The saturation field of the ionic Hubbard model on the simple cubic lattice

Spin-½ electrons move on an infinite three-dimensional lattice with sites A and B in each cell. Each cell's bonds, with the far end's cell offset in brackets, are A–B, B–A(1,0,0), B–A(0,1,0), B–A(0,0,1), B–A(0,1,1), A–B(1,−1,−1). Each site has six bonds.

  H = −Σ_bonds t T_ij + Σ_sites [U d_i + ε n_i],

with T_ij = Σ_σ (c†_iσ c_jσ + h.c.), n_i = n_i↑ + n_i↓ and d_i = n_i↑ n_i↓. Here t = 1 and U = 1; ε = 1 on A; ε = −1 on B. There is n = 1 electron per site. A field adds −ω times the total Sᶻ. What is the least ω = ω_c at which the state with all spins up is a ground state?

Bounds are rounded outwards (lower ones down, upper ones up), and Lanczos's values of Δ up. Percentages come from the printed bounds.

A lower bound on ω_c. The polarized state cannot hop, and is an eigenstate of H with energy 0 per site. If one flipped spin changes H by Δ, a dilute gas of them wins for ω < −Δ. Apply S⁻_A − S⁻_B, summed over the cells R with phase exp(ik·R) at k = (0, 0, 0). Lanczos's recursion from this state has the diagonal elements 0, 1, 1, 1, 1 and squared couplings 24, 40, 34, 42. Two vectors give Δ = 0.5 − √(0.25 + 24) ≤ −4.4244, and further ones −7.2055, −8.5273 and −9.4141.
A larger basis has every configuration, up to translation, that H reaches in a few steps from a flip within one site. With 126 of them, the lowest Δ is about −8.669 at k = (0, 0, 0), −7.976 at (0, 0, π/2), −6.061 at (0, 0, π), −7.799 at (0, π/2, −π/2), −6.288 at (0, π, π), −7.220 at (2π/3, 2π/3, 2π/3) and −5.446 at (π, π/2, −π/2). At k = (0, 0, 0) the proved bounds are:
steps | configurations | ω_c is at least
1 | 14 | 4.7492
2 | 50 | 7.2055
3 | 126 | 8.6685
4 | 258 | 9.4827
6 | 754 | 10.2672
The flip can also fall apart. A hole at k = (0, 0, 0) changes H by at most −6.0827, and a distant down electron at k = (0, 0, 0) by at most −5.0827, so ω_c ≥ 11.1654, which is better.

An upper bound. Spread the terms of one cell of H − ωSᶻ − μ Σ n_i over equivalent places in a cluster operator h. The whole is then a positive sum of symmetric copies of h, so if all spins up is lowest in each, it is an exact ground state. The table has the least ω for which this was proved, with each type of term's total shared equally and with the shares optimized. Sites are named by position, so B100 is site B of cell (1,0,0).
row | sites | bonds | equal weights | optimized | excess over 11.1654 | seconds
(a) | A000 B000 | 1 | 11.663 | 11.663 | 4.5% | <0.1
(b) | A000 B000 A001 | 2 | 11.488 | 11.488 | 2.9% | 0.1
(c) | A011 B011 B100 A111 | 4 | 11.422 | 11.422 | 2.3% | 0.1
(d) | A000 B000 A001 A100 | 3 | 11.404 | 11.404 | 2.1% | 0.1
(e) | A011 B011 A012 B100 A111 | 5 | 11.938 | 11.366 | 1.8% | 0.4
(f) | A000 B000 A001 A010 A011 | 4 | 11.355 | 11.355 | 1.7% | 0.3
(g) | A011 B011 A012 B100 B101 A111 | 7 | 11.771 | 11.339 | 1.6% | 1
(h) | A000 B000 A001 A010 A011 A100 | 5 | 11.323 | 11.323 | 1.4% | 0.7
(i) | A011 B011 A012 B100 A101 B101 A111 | 9 | 11.542 | 11.312 | 1.3% | 3
(j) | A011 A100 B100 A101 A110 A111 A200 | 6 | 11.300 | 11.300 | 1.2% | 2

Row (a), with sites numbered from 1 as listed, has bonds 12. At ω = 11.67 and μ = 0.258, take
  h = −6 T_12 + d_1 + d_2 + 0.742 n_1 − 1.258 n_2 − 11.67 Sᶻ_1 − 11.67 Sᶻ_2.
All spins up has −12.186. With Sᶻ lower by ½, 1, 3/2, … the lowest levels exceed that by about 0.01, 0.007, 11.68, 23.34. So ω_c ≤ 11.67. The table's 11.663 has a separate certificate, not shown, with less rounded coefficients.

Row (b) has bonds 12 23. At ω = 11.49 and μ = 0.339, take
  h = −6(T_12 + T_23)/2 + (d_1 + d_3)/2 + d_2 + 0.661(n_1 + n_3)/2 − 1.339 n_2 − 11.49(Sᶻ_1 + Sᶻ_3)/2 − 11.49 Sᶻ_2.
All spins up has −12.168. The levels exceed that by about 0.0008, 0.002, 2.40, 5.67, 14.22, 22.98. So ω_c ≤ 11.49. The table's 11.488 has a separate certificate.

Row (e) has bonds 12 14 23 25 45. At ω = 11.37 and μ = 0.402, take
  h = −3.405(T_12 + T_25)/2 − 1.505(T_14 + T_45)/2 − 1.09 T_23 + 0.87(d_1 + d_5)/2 + 0.13 d_3 + 0.822 d_2 + 0.178 d_4 + 0.448(n_1 + n_5)/2 + 0.15 n_3 − 1.108 n_2 − 0.294 n_4 − 9.307(Sᶻ_1 + Sᶻ_5)/2 − 2.063 Sᶻ_3 − 8.511 Sᶻ_2 − 2.859 Sᶻ_4.
All spins up has −12.174. The levels exceed that by about 0.0009, 0.002, 0.83, 1.81, 3.83, 5.92, 8.10, 10.70, 16.60, 22.74. So ω_c ≤ 11.37. The table's 11.366 has a separate certificate.

Row (g) has bonds 12 14 23 26 35 46 56. At ω = 11.34 and μ = 0.479, take
  h = −1.832(T_12 + T_23)/2 − 0.61(T_14 + T_35)/2 − 1.724 T_26 − 1.834(T_46 + T_56)/2 + 0.337(d_1 + d_3)/2 + 0.663 d_6 + 0.662 d_2 + 0.338(d_4 + d_5)/2 + 0.25(n_1 + n_3)/2 + 0.271 n_6 − 0.918 n_2 − 0.561(n_4 + n_5)/2 − 4.616(Sᶻ_1 + Sᶻ_3)/2 − 6.724 Sᶻ_6 − 6.719 Sᶻ_2 − 4.621(Sᶻ_4 + Sᶻ_5)/2.
All spins up has −12.298. The levels exceed that by about 0.02, 0.0004, 0.84, 1.66, 2.70, 3.71, 5.19, 6.65, 9.32, 11.87, 17.39, 22.68. So ω_c ≤ 11.34. The table's 11.339 has a separate certificate.

Result: 11.1654 ≤ ω_c ≤ 11.3. So no larger complex can lie more than 0.1346 per flip below the best of the trial states. The upper bound comes from row (j), by a separate certificate that is not shown.